¹⁴⁰Sn in the f7/2–p3/2–p1/2–h9/2–f5/2 shell model with a quadrupole force

¹⁴⁰Sn is modelled as eight neutrons outside an inert ¹³²Sn core, in the finite basis of the orbits 1f7/2, 2p3/2, 2p1/2, 0h9/2 and 1f5/2 at ε = 0, 0.9, 1.4, 1.6 and 2 MeV. They interact only through the force −0.01 MeV·(r₁r₂/b²)² P₂(cos θ₁₂) between distinct nucleons, for oscillator orbitals of length b. Bound the ground-state energy E, the lowest of 417,633 levels.

Bounds are rounded outwards (lower ones down, upper ones up). Gaps come from the printed numbers.

Some diagonal elements of the interaction V, in MeV:
f7/2–f7/2, J = 0, 2, 4, 6: −0.101, −0.047, 0.034, 0.034
f7/2–p3/2, J = 2…5: −0.063, 0.033, 0.013, 0.064
f7/2–p1/2, J = 3, 4: 0, 0
p3/2–p3/2, J = 0, 2: −0.085, 0.051
p3/2–p1/2, J = 1, 2: 0.085, 0.017
p1/2–p1/2, J = 0: 0
Between J = 0 pairs in f7/2, p3/2, p1/2, h9/2, f5/2, V ≈ [−0.101, −0.131, 0, −0.004, −0.014; −0.131, −0.085, −0.120, 0, −0.025; 0, −0.120, 0, 0, −0.125; −0.004, 0, 0, −0.102, −0.081; −0.014, −0.025, −0.125, −0.081, −0.097].

Average over all determinants of (f7/2)⁸. Pair counts times means of the unrounded V are 28·0.0144 for f7/2–f7/2. With Σε = 0, this centroid gives E ≤ 0.41.

H is the sum over 28 pairs of V + (ε₁ + ε₂)/7, whose lowest eigenvalues are at least −0.159 (J = 0), −0.102 (J = 2), −0.042 (J = 4) and 0.020 (J = 2). So E ≥ 28·(−0.159) ≥ −4.46. By Yang's bound one pair state holds at most 8·24/(2·30) = 16/5 pairs, so filling the multiplets gives E ≥ (16/5)·(−0.159) + 16·(−0.102) + (44/5)·(−0.042) ≥ −2.52.

Minimizing ⟨H⟩ over two-body density matrices that obey necessary conditions gives a lower bound. Coupled to good angular momentum, the matrix has 241 entries. D, Q and G require ⟨O†O⟩ ≥ 0 for O = aa, a†a† and a†a, and T1 and T2 require ⟨O†O + OO†⟩ ≥ 0 for a†a†a† and a†a†a, in blocks labelled by the rank of O. Where a row's optimum clearly violates a block not yet imposed, one is named.
conditions | blocks, largest size | E ≥ | gap | violated eigenvalue | time
D | 9, 11 | −4.4506 | 1643% | G(1): −5.0 | 50 ms
DQ | 18, 11 | −2.4353 | 955% | G(1): −3.0 | 90 ms
DG | 19, 20 | 0.3563 | 2.0% | Q(0): −0.0055 | 0.3 s
DQG | 28, 20 | 0.3590 | 1.1% | – | 0.4 s
+T1 | 40, 65 | 0.3604 | 0.61% | – | 3 s
+T2 | 53, 204 | 0.3619 | 0.10% | – | 58 s
From above, Hartree–Fock (0.1 s) gives 0.4024, seniority 0 (49 states, 60 ms) gives 0.3922 and diagonalization (417,633 states, 27 s) gives 0.3622. So 0.3619 ≤ E ≤ 0.3622 MeV, with the lower bound from the +T2 row, whose own certificate isn't printed. Gaps to that upper bound are shares of 0.293 MeV, the depth of V's lowest eigenvalue.

Of DQG's 10 G blocks, these matter most. Listed, from unrounded values, are the lowest eigenvalue at the DQ optimum, the MeV lost if the block is dropped, and its squares' value in the trial state.
block | eigenvalue | loss | value
(2) | −3.00 | 0.046 | <0.001
(3) | −3.00 | 0.011 | <0.001

The orbits' occupations (uncertified), and the number of pairs in the fullest J = 0 state, with I the total spin:
optimum | f7/2 | p3/2 | p1/2 | h9/2 | f5/2 | pairs | ⟨I²⟩
DQ | 4.00 | 2.00 | 1.00 | 0.27 | 0.73 | 28.00 | −506.0
DQG | 7.95 | 0.04 | 0.002 | 0.003 | 0.004 | 1.00 | 0.02
+T1 | 7.95 | 0.04 | <0.001 | 0.003 | 0.003 | 1.00 | 0.0
+T2 | 7.96 | 0.04 | <0.001 | 0.002 | 0.002 | 1.00 | 0.0
Hartree–Fock | 8.00 | 0 | 0 | 0 | 0 | 1.00 | 0
seniority 0 | 7.99 | 0.01 | <0.001 | <0.001 | <0.001 | 1.01 | 0
diagonalization | 7.96 | 0.04 | <0.001 | 0.002 | 0.002 | 1.00 | 0.0

With ⟨H⟩ ≤ 0.37 added, the last rung proves that the lowest state has, on average, 7.90 to 7.99 nucleons in f7/2, 0.01 to 0.09 in p3/2, 0.00 to 0.01 in p1/2, 0.00 to 0.02 in h9/2 and 0.00 to 0.02 in f5/2.